Sums of squares for a spin-½ chain of period two with XZZ, XZ, ZZ and ZX terms

Each cell n ∈ ℤ has two spins ½, with Pauli matrices (Xₙ, Yₙ, Zₙ) and (X′ₙ, Y′ₙ, Z′ₙ), and

H = Σₙ [X′ₙZₙ₊₁Z′ₙ₊₁ − 2 X′ₙZₙ₊₁ + 0.75 Z′ₙZₙ₊₁ − ZₙX′ₙ].

Bound the ground-state energy per cell, e, by writing H as a constant plus squares.

Bounds are rounded outwards (lower ones down, upper ones up). Gaps come from the printed numbers.

Term by term, e ≥ −4.75. Anticommuting terms do better: (0.75Z′₁Z₂ − Z₁X′₁)² = 1.5625 and (X′₁Z₂Z′₂ − 2X′₂Z₃)² = 5, so e ≥ −1.25 − √5 ≥ −3.487.

A square A†A has a nonnegative mean, and a Pauli string's lies in [−1, 1]. Write ≃ for equality once summed over translates.
A = 7 − 5X′₁Z₂ − 7Z₂X′₂ + 5X′₁X′₂ + X′₁Z₂Z′₂ has A†A = 149 − 10Z′₂ − 140X′₁Z₂ − 148Z₂X′₂ + 140X′₁X′₂ + 14X′₁Z₂Z′₂ ≃ 149 − 10Z′₁ − 148Z₁X′₁ − 140X′₁Z₂ + 140X′₁X′₂ + 14X′₁Z₂Z′₂.
B = 11 − 3X′₁Z₂ + 5Z′₁Z₂ − 6X′₁X′₂ + 4X′₁Z₂Z′₂ has B†B = 207 − 24Z′₂ − 66X′₁Z₂ + 110Z′₁Z₂ + 36Z₂X′₂ − 132X′₁X′₂ + 88X′₁Z₂Z′₂ ≃ 207 − 24Z′₁ + 36Z₁X′₁ − 66X′₁Z₂ + 110Z′₁Z₂ − 132X′₁X′₂ + 88X′₁Z₂Z′₂.
C = 12 + 5Z′₁ − 4X′₁Z₂ − 6X′₁X′₂ + 4X′₁Z₂Z′₂ has C†C = 237 + 120Z′₁ − 32Z′₂ − 96X′₁Z₂ + 48Z₂X′₂ − 144X′₁X′₂ + 96X′₁Z₂Z′₂ ≃ 237 + 88Z′₁ + 48Z₁X′₁ − 96X′₁Z₂ − 144X′₁X′₂ + 96X′₁Z₂Z′₂.
The summand of H is then ≃ 0.0092 A†A + 0.00682 B†B + 0.00271 C†C − 3.42481 + 0.0172 Z′₁ − 0.014 Z₁X′₁ − 0.00172 X′₁Z₂ − 0.0002 Z′₁Z₂ + 0.00248 X′₁X′₂ + 0.01088 X′₁Z₂Z′₂, so e ≥ −3.47129, after subtracting the sizes of the leftover strings.

Matrix-product states of bond dimension χ give e ≤ −3.430595 (χ = 2 to 32). From its unrounded means, the best has ⟨A†A⟩ = 0.72, ⟨B†B⟩ = 1.18 and ⟨C†C⟩ = 1.35. With their weights these contribute 0.0066 + 0.0080 + 0.0037 = 0.0183 to its excess of about 0.0407 over −3.47129, and the leftover strings the rest. The best product state found has −3.419236, which puts the correlation energy at about 0.011359. Gaps to −3.430595 below are fractions of that.

A semidefinite program finds the best squares built from all strings, of limited length, in a window of sites (ordered 1, 1′, 2, …), with leftover terms of H bounded by their size:

most factors | most sites spanned | window | strings | e ≥ | gap | time
1 | 1 | 4 | 13 | −4.13601 | 62× | 0.01 s
1 | 1 | 12 | 37 | −4.13601 | 62× | 0.01 s
2 | 2 | 4 | 40 | −3.446 | 136% | 0.02 s
2 | 2 | 10 | 112 | −3.4321 | 13% | 0.04 s
2 | 3 | 6 | 100 | −3.43120 | 5.3% | 0.04 s
3 | 3 | 4 | 112 | −3.446 | 136% | 0.03 s
3 | 3 | 6 | 208 | −3.43120 | 5.3% | 0.1 s
2 | 3 | 10 | 184 | −3.430599 | 0.035% | 0.2 s

So −3.430599 ≤ e ≤ −3.430595. The lower bound comes from the row (2, 3, 10), by a separate certificate that is not printed.

uncertified mean | best row's optimum | trial state
X′ₙZₙ₊₁Z′ₙ₊₁ | −0.417 | −0.417
X′ₙZₙ₊₁ | 0.895 | 0.895
Z′ₙZₙ₊₁ | −0.439 | −0.439
ZₙX′ₙ | 0.895 | 0.895
Z′ₙ | −0.439 | −0.439
X′ₙX′ₙ₊₁ | 0.792 | 0.792